Testing six moments of two boson modes

The a are boson annihilation operators. Does any state have these means?
  (a) ⟨a₂³⟩ = −0.1, ⟨a₂†a₂⟩ = 0.3, ⟨a₂†²a₁⟩ = 0.9, ⟨a₂†²a₂²⟩ = 0.6, ⟨a₂†a₁a₂²⟩ = 0.3, ⟨a₁†a₂†a₁a₂⟩ = 0.45
  (b) ⟨a₂³⟩ = 0.9, ⟨a₂†a₂⟩ = 0.5, ⟨a₂†²a₁⟩ = −0.3, ⟨a₂†²a₂²⟩ = 0.6, ⟨a₂†a₁a₂²⟩ = −0.7, ⟨a₁†a₂†a₁a₂⟩ = 1.2
  (c) ⟨a₂³⟩ = −0.6, ⟨a₂†a₂⟩ = 0.34, ⟨a₂†²a₁⟩ = −0.5, ⟨a₂†²a₂²⟩ = 0.46, ⟨a₂†a₁a₂²⟩ = −0.1, ⟨a₁†a₂†a₁a₂⟩ = 0.24
  (d) ⟨a₂³⟩ = −0.1, ⟨a₂†a₂⟩ = 0.15, ⟨a₂†²a₁⟩ = 0.3, ⟨a₂†²a₂²⟩ = 0.1, ⟨a₂†a₁a₂²⟩ = 0.1, ⟨a₁†a₂†a₁a₂⟩ = 0.05

(a) For A = x₁·a₂† + x₂·a₁†a₂ + x₃·a₂² with real x, every state has ⟨A†A⟩ = xᵀMx ≥ 0. Here Mᵢⱼ is the real part of ⟨Oᵢ†Oⱼ⟩, for the operators O in A. The given means are real, so the adjoint of each operator has the same mean:
  M₁₁ = 1 + ⟨a₂†a₂⟩; M₁₂ = ⟨a₂†²a₁⟩; M₁₃ = ⟨a₂³⟩
  M₂₂ = ⟨a₂†a₂⟩ + ⟨a₁†a₂†a₁a₂⟩; M₂₃ = ⟨a₂†a₁a₂²⟩
  M₃₃ = ⟨a₂†²a₂²⟩
With the given numbers, M = [[1.3, 0.9, −0.1], [0.9, 0.75, 0.3], [−0.1, 0.3, 0.6]]. No principal 2 × 2 minor is negative. Completing squares,
  20xᵀMx = (3/5)(6x₁ + 5x₂ + 2x₃)² + (2/55)(11x₁ − 23x₃)² − (106/11)x₃².

The squared forms are independent, so a negative coefficient makes xᵀMx negative for some x, and no state has these means. For example, A = a₂† − 2a₁†a₂ + a₂² demands 1 + 5⟨a₂†a₂⟩ − 4⟨a₂†²a₁⟩ + 2⟨a₂³⟩ − 4⟨a₂†a₁a₂²⟩ + 4⟨a₁†a₂†a₁a₂⟩ + ⟨a₂†²a₂²⟩ ≥ 0, but 1 + 5·0.3 − 4·0.9 + 2·(−0.1) − 4·0.3 + 4·0.45 + 0.6 = −0.1.

(b) With the given numbers, M = [[1.5, −0.3, 0.9], [−0.3, 1.7, −0.7], [0.9, −0.7, 0.6]]. Completing squares,
  10xᵀMx = (3/5)(5x₁ − x₂ + 3x₃)² + (1/15)(−26x₂ + 3x₃)² − (86/3)x₂².

No state has these means: A = a₂† − a₁†a₂ − 2a₂² demands 1 + 2⟨a₂†a₂⟩ − 2⟨a₂†²a₁⟩ − 4⟨a₂³⟩ + 4⟨a₂†a₁a₂²⟩ + ⟨a₁†a₂†a₁a₂⟩ + 4⟨a₂†²a₂²⟩ ≥ 0, but 1 + 2·0.5 − 2·(−0.3) − 4·0.9 + 4·(−0.7) + 1.2 + 4·0.6 = −0.2.

(c) With the given numbers, M = [[1.34, −0.5, −0.6], [−0.5, 0.58, −0.1], [−0.6, −0.1, 0.46]]. Completing squares,
  50xᵀMx = (1/23)(−30x₁ − 5x₂ + 23x₃)² + (1/14743)(641x₁ − 725x₂)² − (4961/641)x₂².

No state has these means: A = a₂† + a₁†a₂ + a₂² demands 1 + 2⟨a₂†a₂⟩ + 2⟨a₂†²a₁⟩ + 2⟨a₂³⟩ + 2⟨a₂†a₁a₂²⟩ + ⟨a₁†a₂†a₁a₂⟩ + ⟨a₂†²a₂²⟩ ≥ 0, but 1 + 2·0.34 + 2·(−0.5) + 2·(−0.6) + 2·(−0.1) + 0.24 + 0.46 = −0.02.

(d) With the given numbers, M = [[1.15, 0.3, −0.1], [0.3, 0.2, 0.1], [−0.1, 0.1, 0.1]]. Completing squares,
  20xᵀMx = 2(−x₁ + x₂ + x₃)² + 2(4x₁ + x₂)² − 11x₁².

No state has these means: A = a₂† − 2a₁†a₂ + 2a₂² demands 1 + 5⟨a₂†a₂⟩ − 4⟨a₂†²a₁⟩ + 4⟨a₂³⟩ − 8⟨a₂†a₁a₂²⟩ + 4⟨a₁†a₂†a₁a₂⟩ + 4⟨a₂†²a₂²⟩ ≥ 0, but 1 + 5·0.15 − 4·0.3 + 4·(−0.1) − 8·0.1 + 4·0.05 + 4·0.1 = −0.05.